Closed-walk bounds for the Γ-matrix Kitaev model on a four-coordinated cubic net, K = (1, 1)

Spins 3/2, each with five anticommuting Hermitian matrices Γ that square to 1, sit on an infinite four-coordinated cubic net. Its 3D cell has twelve sites (A1 to A12), and A6(0,1,1) is A6 shifted by (0,1,1) cells. Each cell's 24 bonds form two symmetry classes:
class 1, K₁ = 1: A1–A3, A1–A6(0,1,1), A2–A4, A2–A10(0,1,0), A3–A6(1,1,1), A4–A10(−1,0,−1), A5–A11(−1,0,0), A5–A12(−1,0,−1), A7–A8(0,0,1), A7–A9(0,1,1), A8–A9, A11–A12 (making chains)
class 2, K₂ = 1: A1–A2, A1–A5, A2–A5, A3–A7, A3–A12, A4–A6, A4–A8, A6–A8, A7–A12, A9–A10, A9–A11, A10–A11 (making triangles)
A site uses a different Γ for each of its bonds in H = Σ K ΓᵢΓⱼ. Bound the ground-state energy per site, e, without assuming a flux sector.

Bounds are rounded outwards (lower ones down, upper ones up). Gaps come from the printed bounds.

Kitaev's mapping turns H into free Majorana fermions with conserved bond signs uᵢⱼ = −uⱼᵢ = ±1. For the best signs, e = −⟨|ε|⟩/2, averaged over the eigenvalues ε of Mᵢⱼ = iKuᵢⱼ. Row sums show |ε| ≤ 4. The moments μₙ = ⟨εⁿ⟩ count closed walks, and odd loops cancel against their reverses. Let w₁, w₂, w₃ be the mean product of iu around these loops, from −1 (π flux) to 1:
w₁: A2–A4–A8–A7(0,0,−1)–A9(0,1,0)–A10(0,1,0), six hexagons a cell
w₂: A2–A4–A6–A8–A7(0,0,−1)–A9(0,1,0)–A11(0,1,0)–A10(0,1,0), six octagons a cell
w₃: A1–A2–A4–A8–A9–A11–A12–A3, six octagons a cell
With ΣK² = 4 at A1,
  μ₂ = 4
  μ₄ = 28
  μ₆ = 230 + 6w₁
  μ₈ = 2044 + 144w₁ + 8w₂ + 8w₃
  μ₁₀ = 19054 + 2410w₁ + 220w₂ + 240w₃ + 140v
where −1 ≤ v ≤ 1 averages the 84 further loops a cell that 10 steps can trace.

Cauchy–Schwarz gives e ≥ −√μ₂/2 ≥ −1.0000. An even polynomial that touches t = |ε| from above at 1 and 3 uses more:
  171 + 235t² − 23t⁴ + t⁶ − 384t = (t − 1)²(t − 3)²(19 + 8t + t²) ≥ 0.
Averaging gives 384⟨|ε|⟩ ≤ 697 + 6w₁, which is at most 703, at w₁ = 1. So e ≥ −703/768 > −0.9154.

For a trial sector, take u = 1 along each bond as listed, but −1 on A2–A4, A5–A11(−1,0,0), A3–A7, A3–A12, A6–A8, A9–A10, A2(0,0,1)–A5(0,0,1) and A7(0,0,1)–A12(0,0,1), repeated by (1,1,0), (1,0,1) and (0,1,1). Then w₁ = 1, w₂ = −1 and w₃ = −1/3, and this sector has μ₄ = 28 and μ₆ = 236. Hölder's inequality gives e ≤ −√(μ₂³/μ₄)/2 ≤ −0.7559, and polynomials under |ε| of degree 8, 12 and 32 give −0.8340, −0.8595 and −0.8846. An uncertified band sum is −0.8866.

Any even polynomial above |ε| on [0, 4] bounds e from below once every loop is given its worst flux. A linear program picks one of each degree, and Sturm's theorem checks it. An entry keeps the bound of an earlier polynomial, of the same or a lower degree, where that is higher. The last two columns describe the uncertified optimum, and like the gap they use the loop relations.
degree | loop types | e ≥ | with loop relations | relative gap to −0.8846 | touches at t | w₁, w₂, w₃
2 | 0 | −1.0000 | −1.0000 | 13% | 2.0 | –
4 | 0 | −0.9533 | −0.9533 | 7.8% | 1.7, 4.0 | –
6 | 1 | −0.9110 | −0.9110 | 3.0% | 1.2, 3.0 | 1
8 | 3 | −0.9049 | −0.9049 | 2.3% | 1.1, 2.8, 4.0 | 1, −1, −1
10 | 8 | −0.8978 | −0.8959 | 1.3% | 0.9, 2.4, 3.3 | 1, −1, 1
12 | 35 | −0.8976 | −0.8935 | 1.0% | 0.9, 2.2, 3.2, 4.0 | 1, −1, 0.06
14 | 127 | −0.8976 | −0.8909 | 0.71% | 0.8, 1.9, 2.8, 3.4 | 1, −1, 0.33
The 1404 loop relations at degree 14 are among the linear inequalities that follow when two loops' signs fix that of a third.

The best lower bound is the table's entry for degree 14 with loop relations, from a separate polynomial that isn't printed. So −0.8909 ≤ e ≤ −0.8846. At degree 14 with the loop relations, w₁ ≤ −0.38 would force e ≥ −0.8845, so over 31% of those hexagons have zero flux. The 0.0063 between the bounds is too wide for this energy argument to fix the sign of w₁, w₂ or w₃.